N-representability conditions beyond T1 and T2: 6 electrons in 6 orbitals of acrylamide with its C2–C3 bond stretched to 2.70 Å

Acrylamide (C₃H₅NO, SMILES C=CC(N)=O, with its heavy atoms numbered from the left), with its C2–C3 bond stretched from 1.49 to 2.70 Å. Bond lengths in Å: C1–C2 1.32; C3–O 1.21. We keep 6 electrons in 6 atom-centred combinations of RHF/6-31G orbitals, and freeze the other 32. They are 1 = p(C3), 2 = p(O), 3 = sp(C2→C3), 4 = sp(C3→C2), 5 = p(C1), 6 = p(C2).

H = Σ h_pq E_pq + ½ Σ (pq|rs)(E_pq E_rs − δ_qr E_ps), where E_pq = a_p†a_q + b_p†b_q, and a and b annihilate up and down electrons. Our bounds are for this finite model, defined by these rounded integrals, with h_pq = h_qp, (pq|rs) = (qp|rs) = (rs|pq) and all others zero. All energies are in millihartree.
h11 = −1719, h22 = −1887, h33 = −1860, h44 = −1954, h55 = −1395, h66 = −1685, h12 = −175, h16 = −8, h25 = −1, h26 = 2, h34 = −92, h56 = −134
(11|11) = 606, (11|22) = 357, (11|33) = 233, (11|44) = 534, (11|55) = 142, (11|66) = 187, (22|22) = 802, (22|33) = 205, (22|44) = 329, (22|55) = 127, (22|66) = 147, (33|33) = 556, (33|44) = 290, (33|55) = 293, (33|66) = 508, (44|44) = 648, (44|55) = 171, (44|66) = 233, (55|55) = 610, (55|66) = 329, (66|66) = 615
(12|12) = 5, (13|13) = 1, (14|14) = 59, (23|23) = 3, (24|24) = 2, (34|34) = 8, (35|35) = 2, (36|36) = 38, (45|45) = 1, (46|46) = 1, (56|56) = 6
(11|12) = −2, (11|16) = −4, (11|34) = −10, (11|56) = −1, (22|12) = −3, (22|16) = −2, (22|34) = −30, (33|12) = −1, (33|16) = −1, (33|26) = 1, (33|34) = −1, (33|56) = −13, (44|12) = −5, (44|16) = −1, (44|56) = −2, (55|12) = 1, (55|16) = −1, (55|26) = 1, (55|34) = −3, (55|56) = −13, (66|16) = −2, (66|26) = 2, (66|34) = −4, (66|56) = −12
(12|34) = 1, (13|14) = 2, (13|36) = 1, (14|23) = 1, (14|24) = −3, (14|36) = 4, (14|46) = 1, (16|34) = 1, (23|24) = −2, (34|56) = 1, (35|36) = −3

We want a narrow window on the energy E of the lowest singlet. What should we reach for if even the three-index conditions T1 and T2 aren't enough? The variational 2-RDM (two-electron reduced density matrix) lower bound, or bootstrap, is a semidefinite program. Its unknowns are the one- and two-body moments (expectation values), and it minimizes ⟨H⟩ under conditions that the true state meets. The moments that it finds, the minimizer, need not be those of any state. They can be taken real, and averaged over spin rotations and the changes of orbitals' signs that leave H unchanged. We start with the sum rules ⟨N⟩ = 6, ⟨E_pq N⟩ = 6⟨E_pq⟩ and ⟨S²⟩ = 0, and with ⟨O†O⟩ ≥ 0 for every O that removes two electrons (the P condition), adds two (Q) or moves one (G). Once we have added the three-index conditions, we set a target for the gap. At each step we try several further conditions, and keep the cheapest that meets the target, or else the cheapest that gains at least two thirds as much as the best.

For orbital 1, say, α1 = a1†a1, β1 = b1†b1, α1′ = 1 − α1, n1 = E11, q1 = n1 − 1, and S1 is its spin. A configuration lists the number of electrons in each orbital. The upper bound comes from a trial state, here the lowest singlet eigenvector, at −7127.018. Its main configurations, with their weights rounded down, are 111111 26.8%, 021111 22.0%, 020211 6.9%, 111120 6.2%, 110211 5.6%, 111102 5.0%. Numbers are computed in floating point unless they are called proved. Proved bounds are rounded outwards. Unproved energies and gains can be off by 1 in their last digit, as we round them so that they add up. Working uses the printed numbers, an expectation value given without working uses the unrounded moments, and a 0 may be a small number rounded.

P, Q and G give −7133.054, which leaves a gap of 6.036. We show a few of the moments, rounded, in units of 10⁻⁴. We mostly pick ones that differ a lot from the trial state's, or that a test below depends on.
moment | meaning | trial state | minimizer
q1q4 | excess electrons in p(C3) times excess electrons in sp(C3→C2) | −636 | −766
S1·S4 | spin correlation of p(C3) and sp(C3→C2) | 292 | 393
S3·S4 | spin correlation of sp(C2→C3) and sp(C3→C2) | −5332 | −5416
S3·S6 | spin correlation of sp(C2→C3) and p(C2) | 321 | 491
S4·S5 | spin correlation of sp(C3→C2) and p(C1) | 319 | 483
S4·S6 | spin correlation of sp(C3→C2) and p(C2) | −348 | −490
E41² | a pair from p(C3) to sp(C3→C2) | −136 | −248
Against the trial state, the minimizer changes the terms of H that move no electrons by −9.78. Among the others, it saves most on moving a pair from p(C3) to sp(C3→C2) (−0.66), then an electron from p(C3) to p(C2) (−0.46), then a pair from sp(C2→C3) to p(C2) (−0.43).

Erdahl's T1 condition is ⟨O†O + OO†⟩ ≥ 0 for any sum O of products of three annihilators. The three-body terms cancel. T2 is like T1, but for products of a creator followed by two annihilators. The negative eigenvalues of the whole T1 matrix, over spin orbitals, add up to −2007 in those units, with most weight on products of the orbitals 456 (8%), 356 (7%), 123 (7%) and 346 (7%). Those of T2 add up to −10651, led by 4†34 (4%), 3†34 (3%), 4†12 (3%) and 3†12 (2%).

To find the numbered tests, we scan thousands of simple inequalities at the minimizer, and pick a few that it breaks, favouring short ones with a large estimated gain.

(1) This tests the spins and occupations of p(C3), p(O) and sp(C3→C2) with the T1 operators u = a1a2b4, v = a3b3a4 and w = a1b2a4, writing (u,v) for ⟨u†v + vu†⟩.
(u,u) = ⟨α1α2β4 + α1′α2′β4′⟩ = ⟨1 − α1 − α2 − β4 + α1α2 + α1β4 + α2β4⟩ = 10000 − 2948 − 7069 − 5437 + 18 + 1370 + 4070 = 4
(v,v) = ⟨α3β3α4 + α3′β3′α4′⟩ = ⟨1 − α3 − β3 − α4 + α3β3 + α3α4 + β3α4⟩ = 10000 − 4562 − 4562 − 5437 + 942 + 4 + 3615 = 0
(w,w) = ⟨α1β2α4 + α1′β2′α4′⟩ = ⟨1 − α1 − β2 − α4 + α1β2 + α1α4 + β2α4⟩ = 10000 − 2948 − 7069 − 5437 + 2636 + 1632 + 4070 = 2884
(u,v) = 0
(u,w) = ⟨−a2†b4†b2a4⟩ = −265
(v,w) = ⟨a3†b3†b2a1⟩ = 136
For O = 10u − 5v + w, (O,O) = 100(4) + 25(0) + 2884 − 100(0) + 20(−265) − 10(136) = −3376, which is impossible. The trial state gives 861.

(2) This tests the spins and occupations of sp(C2→C3), sp(C3→C2) and p(C2) with the T2 operators u = b4†a3a4, v = b1†a1a3 and w = b6†a3a6.
(u,u) = ⟨α3α4β4′ + α3′α4′β4⟩ = ⟨β4 + α3α4 − α3β4 − α4β4⟩ = 5437 + 4 − 3615 − 1818 = 8
(v,v) = ⟨α1β1′α3 + α1′β1α3′⟩ = ⟨β1 − α1β1 + α1α3 − β1α3⟩ = 2948 − 321 + 1314 − 1574 = 2367
(w,w) = ⟨α3α6β6′ + α3′α6′β6⟩ = ⟨β6 + α3α6 − α3β6 − α6β6⟩ = 4927 + 2323 − 1996 − 1409 = 3845
(u,v) = ⟨a1†b4†b1a4⟩ = −262
(u,w) = ⟨−a4†b6†b4a6⟩ = −326
(v,w) = ⟨a1†b6†b1a6⟩ = 7
For O = 11u + v + w, (O,O) = 121(8) + 2367 + 3845 + 22(−262) + 22(−326) + 2(7) = −5742, which is impossible. The trial state gives 1862.

T2′ extends T2 by letting each of its two squares add its own single annihilators, on any of the same orbitals, to O.
Adding all of T1, which costs 2695, leaves 1.532. Adding all of T2′ as well, which costs 30201, leaves 0.253.

Step 1. Together they give −7127.271, which leaves a gap of 0.253. We set a target of 0.015.
moment | meaning | trial state | minimizer
q3q6 | excess electrons in sp(C2→C3) times excess electrons in p(C2) | −236 | −257
S3·S5 | spin correlation of sp(C2→C3) and p(C1) | −352 | −362
S4·S6 | spin correlation of sp(C3→C2) and p(C2) | −348 | −357
E61 | an electron from p(C3) to p(C2) | 331 | 336
E34E65 | electrons from sp(C3→C2) to sp(C2→C3) and from p(C1) to p(C2) | 7432 | 7370
Against the trial state, the minimizer changes the terms of H that move no electrons by −0.709. Among the others, it saves most on moving an electron from p(C3) to p(C2) (−0.017), then two electrons from sp(C3→C2) and p(C1) to sp(C2→C3) and p(C2) (−0.012), then a pair from sp(C2→C3) to p(C2) (−0.009).

We can ask that a few orbitals have a positive reduced density matrix, with only the electron numbers and spins that the other orbitals can complete. Its higher moments are new unknowns, shared with any other condition on those orbitals. Three-positivity is ⟨O†O⟩ ≥ 0 for every O with terms of degree one and three, with the three-body moments as new unknowns.
A condition's cost is its number of Lagrange multipliers: one for an equation or inequality, and r(r + 1)/2 for each spin block with r rows, which makes 2034 for P, Q and G. Its least eigenvalue is that of its matrix at the current minimizer, in the moments' units, with a row for each distinct product of operators. Its gain is the rise in the bound when we add it and solve again. A density matrix has a row for each allowed state. Higher moments are chosen to make the least eigenvalue as large as possible, even where kept conditions share them.
To search for good orbitals for a type and size of condition, we find its least eigenvalue on up to 20 sets, and try those where it is lowest.
condition | cost | least eigenvalue | gain
density matrix of {3,5,6} | 105 | −0.07 | 0.017
density matrix of {1,3,5,6} | 860 | −0.05 | 0.066
density matrix of {2,3,4,6} | 860 | −0.06 | 0.057
density matrix of {3,4,5,6} | 860 | −0.10 | 0.127
density matrices of all triples | 2100 | −0.07 | 0.019
three-positivity on {3,4,5,6} | 5732 | −3.2 | 0.119
three-positivity on {1,3,4,5,6} | 21330 | −4.3 | 0.183
three-positivity on {2,3,4,5,6} | 21330 | −4.1 | 0.163
We keep the density matrix of {3,4,5,6}, and the gap falls to 0.126.

Step 2. The unit is now 10⁻⁵.
moment | meaning | trial state | minimizer
q2q6 | excess electrons in p(O) times excess electrons in p(C2) | 180 | 299
S2·S5 | spin correlation of p(O) and p(C1) | −295 | −255
S2·S6 | spin correlation of p(O) and p(C2) | 278 | 237
E61 | an electron from p(C3) to p(C2) | 3310 | 3389
E63² | a pair from sp(C2→C3) to p(C2) | −443 | −455

The Brillouin conditions are ⟨[H, E_pq]⟩ = 0, which holds in any eigenstate.
condition | cost | least eigenvalue | gain
Brillouin conditions | 15 | – | 0.000
density matrix of {1,2,4} | 105 | −0.13 | 0.002
density matrix of {1,2,3,4} | 860 | −0.37 | 0.039
density matrix of {1,3,4,6} | 860 | −0.28 | 0.041
density matrix of {2,3,4,6} | 860 | −0.28 | 0.033
three-positivity on {1,2,3,4} | 5732 | −14 | 0.033
three-positivity on {1,2,3,4,5} | 21330 | −20 | 0.073
three-positivity on {1,2,3,4,6} | 21330 | −22 | 0.087
three-positivity on {1,3,4,5,6} | 21330 | −6.1 | 0.064
We keep three-positivity on {1,2,3,4,6}, and the gap falls to 0.039.

Step 3.
moment | meaning | trial state | minimizer
q1q5 | excess electrons in p(C3) times excess electrons in p(C1) | 223 | 292
q2q5 | excess electrons in p(O) times excess electrons in p(C1) | −280 | −356
q2q6 | excess electrons in p(O) times excess electrons in p(C2) | 180 | 254
E61 | an electron from p(C3) to p(C2) | 3310 | 3353
E63² | a pair from sp(C2→C3) to p(C2) | −443 | −453

condition | cost | least eigenvalue | gain
density matrix of {1,2,4} | 105 | 0.02 | 0.000
density matrix of {1,2,5,6} | 860 | −0.19 | 0.005
density matrix of {1,3,5,6} | 860 | −0.09 | 0.019
density matrix of {2,3,5,6} | 860 | −0.09 | 0.017
three-positivity on {1,2,5,6} | 5732 | −1.8 | 0.001
three-positivity on {1,2,3,4,5} | 21330 | 0 | 0.000
three-positivity on {1,2,3,5,6} | 21330 | −4.4 | 0.017
three-positivity on {1,2,4,5,6} | 21330 | −4.3 | 0.012
The last addition has cut the gain of three-positivity on {1,2,3,4,5} from 0.073 to 0.000. We keep the density matrix of {1,3,5,6}, and the gap falls to 0.020.

We stop here, as the bound is within 0.03 of the exact energy.

These three additions cost 23050, and fall short of the target. Leaving out each addition in turn would lose 0.022, 0.095 and 0.019. With our additions but without T2′, the gap would be 0.034.

For the conditions that we kept, the Lagrange multipliers write H as a constant plus terms with nonnegative expectation values (a sum-of-squares certificate, too long to print). Rounding them and the trial state, checking in exact arithmetic and rounding the result outwards proves −7127.039 ≤ E ≤ −7127.018.
Evaluating the certificate in the trial state shows where the remaining gap is, rounded so as to add up: 0.005 in all of T2′, 0.002 in the density matrix of {3,4,5,6}, 0.011 in three-positivity on {1,2,3,4,6} and 0.002 in the density matrix of {1,3,5,6}. The other conditions have under 0.001 each.